Delsarte–Yudin and Cohn–Woo three-point bounds for 7 particles on the sphere S⁴ with the Riesz repulsion 1/r⁶

N = 7 classical particles lie on the unit sphere in ℝ⁵, and r is the chord between two. The energy E sums 1/r⁶ over all 21 pairs, and E₀ is its minimum.

Bounds are rounded outwards (lower ones down, upper ones up). The percentages that pairs and triples leave or close come from the printed bounds.

With t = x·y = 1 − r²/2, a pair has f(t) = 1/(2 − 2t)³. The zonal polynomials of S⁴ are P₁ = t, P₂ = (5t² − 1)/4, P₃ = (7t³ − 3t)/4, P₄ = (21t⁴ − 14t² + 1)/8, … By the addition theorem, each structure factor S_k = 1 + (2/7) Σ_pairs P_k(t) is a sum of squares. For h = Σ c_k P_k,
E = 24.5 c₀ − 3.5 h(1) + Σ_pairs (f − h) + 3.5 Σ_(k≥1) c_k S_k,
so E₀ ≥ 24.5 c₀ − 3.5 h(1) if h ≤ f and c₁, c₂, … ≥ 0.

Where should h touch f? The uniform moments are ⟨t^j⟩ = 0, 1/5, 0, … If S₁ to S_m vanished, a particle's 6 partners would have Σ t^j = 7⟨t^j⟩ − 1 = −1, 2/5, −1, … up to j = m. Rule m, the Gauss or Radau quadrature for these sums, puts w partners at each root t of a polynomial. As f's derivatives are nonnegative, its Hermite interpolant there is an h ≤ f. Each has c_k ≥ 0, and proves E₀ ≥ 3.5 Σ w f. The last column is the rule's own 1 + Σ w P_(m+1)(t), which no real configuration can make negative. All entries are calculated from the unrounded t and w.
m | polynomial | t (w) | f(t) | lower bound | S_(m+1)
1 | 6t + 1 | −1/6 (6) | 0.07872 | 1.653 | −0.29
2 | (t + 1)(25t + 3) | −1 (0.32), −3/25 (5.68) | 0.01563, 0.08897 | 1.786 | 1.2
At m = 3, 5t² + 20t + 3 has a root outside (−1, 1). Rule 2 has S₄ = 1.9, S₅ = 0.29, S₆ = 1.0, S₇ = 1.0, S₈ = 1.4, and nothing negative up to k = 14, so by duality those degrees add nothing.

For an explicit h of degree 2, round the nodes to −1, −0.1, −0.1 (doubled where h is tangent). Calculated unrounded and shown to 4 decimals, f's divided differences are
order 0: 0.0156, 0.0939, 0.0939
order 1: 0.087, 0.2561
order 2: 0.1879
h = 0.0156 + 0.087(t + 1) + 0.1879(t + 1)(t + 0.1)
= 0.1214 + 0.2937t + 0.1879t²
= 0.159 + 0.2937 P₁ + 0.1503 P₂.
Here f − h = (t + 1)(t + 0.1)² f⁽³⁾(ξ)/6 ≥ 0, h(1) = 0.603 and E₀ ≥ 1.78.

Could real particles follow rule 2? Call its shells A, B. The polynomials ℓ_a = Σ ℓ_ak P_k that are 1 on shell a and 0 on the others are −0.1364 − 1.1364 P₁, 1.1364 + 1.1364 P₁. Sums of their products would be uniform averages, so a pair in shell c, at t, would carry 7 Σ ℓ_ak ℓ_bk P_k(t)/n_k − ℓ_a(1)δ_bc − ℓ_b(1)δ_ac triangles with the other sides a and b, where n_k = 1, 5 counts harmonics. The table uses the unrounded t and ℓ.
ab on c | Gram determinant | count
AA on A | −4 | 0.868
AB on A | −1.254 | −1.55
BB on A | −0.058 | 7.231
AA on B | −1.254 | −0.087
AB on B | −0.058 | 0.405
BB on B | 0.953 | 4.277
The count is negative for AB on A and AA on B. The count is positive, although a negative determinant forbids the triangle, for AA on A, BB on A and AB on B.

For three distinct particles x, y, z let u = x·y, v = x·z, p = y·z − uv and q = (1 − u²)(1 − v²). The zonal polynomials of the azimuths about x become Q₀ = 1, Q₁ = p, Q₂ = (4p² − q)/3, Q₃ = 2p³ − pq, Q₄ = (16p⁴ − 12p²q + q²)/5, Q₅ = (16p⁵ − 16p³q + 3pq²)/3, … Averaged over triples, M_k[i, j] = 5⟨u^i v^j Q_k⟩ + ⟨u^(i+j) (1 − u²)^k⟩ is positive semidefinite, by the same addition theorem, and the Gram determinant requires q ≥ p². A semidefinite program adds this up to total degree D, and interval arithmetic verifies its bound.
D | moments | nearest shells t (w) with w > 0.06, uncertified | lower bound | seconds
4 | 10 | −1 (0.3), −0.35 (0.8), −0.09 (4.9) | 1.8331 | 0.1
6 | 22 | −0.84 (0.5), −0.17 (3.7), 0.0003 (1.9) | 1.8632 | 0.2
8 | 40 | −0.83 (0.3), −0.43 (1), −0.07 (4.4), 0.07 (0.3) | 1.8929 | 0.1
10 | 66 | −1 (0.1), −0.68 (0.1), −0.27 (2.6), −0.01 (3.1) | 1.90097 | 1.5
12 | 101 | −1 (0.2), −0.28 (2.6), −0.01 (3.1) | 1.90135 | 3.5
14 | 146 | −1 (0.2), −0.45 (0.1), −0.27 (2.6), −0.01 (3) | 1.90181 | 11

The best of 1000 numerical descents has, numerically, 2 kinds of site (5 + 2). Its pairs lie at t = −1 (×1), −1/4 (×10), 0 (×10), where f = 0.01563, 0.06400, 0.1250. Its verified energy gives 1.90181 ≤ E₀ ≤ 1.90563. Pairs alone leave 6.3% of the upper bound. Triples close 39.4% of that at D = 4, 64.5% at D = 6, 89.4% at D = 8, 96.1% at D = 10, 96.4% at D = 12 and 96.8% at D = 14, leaving 0.20%.

At D = 6 the gain over pairs (uncertified) falls to 22% without M₁ and 41% without M₂. It stays above 95% without any one of q ≥ p², M₀ and M₃. At D = 14, S₁ to S₄ are 0.0014, 0.052, 1.2, 1.6 in the relaxed optimum and 0, 0.080, 1.2, 1.7 in the trial. On the trial, the certificate's slack comes from M₂ (87%), penalized triangles (8%) and smaller terms (5%). No pair's slack can exceed the gap, so interval bounds on it show that a ground state has every r in [0.74, 0.77] or [1.15, 2].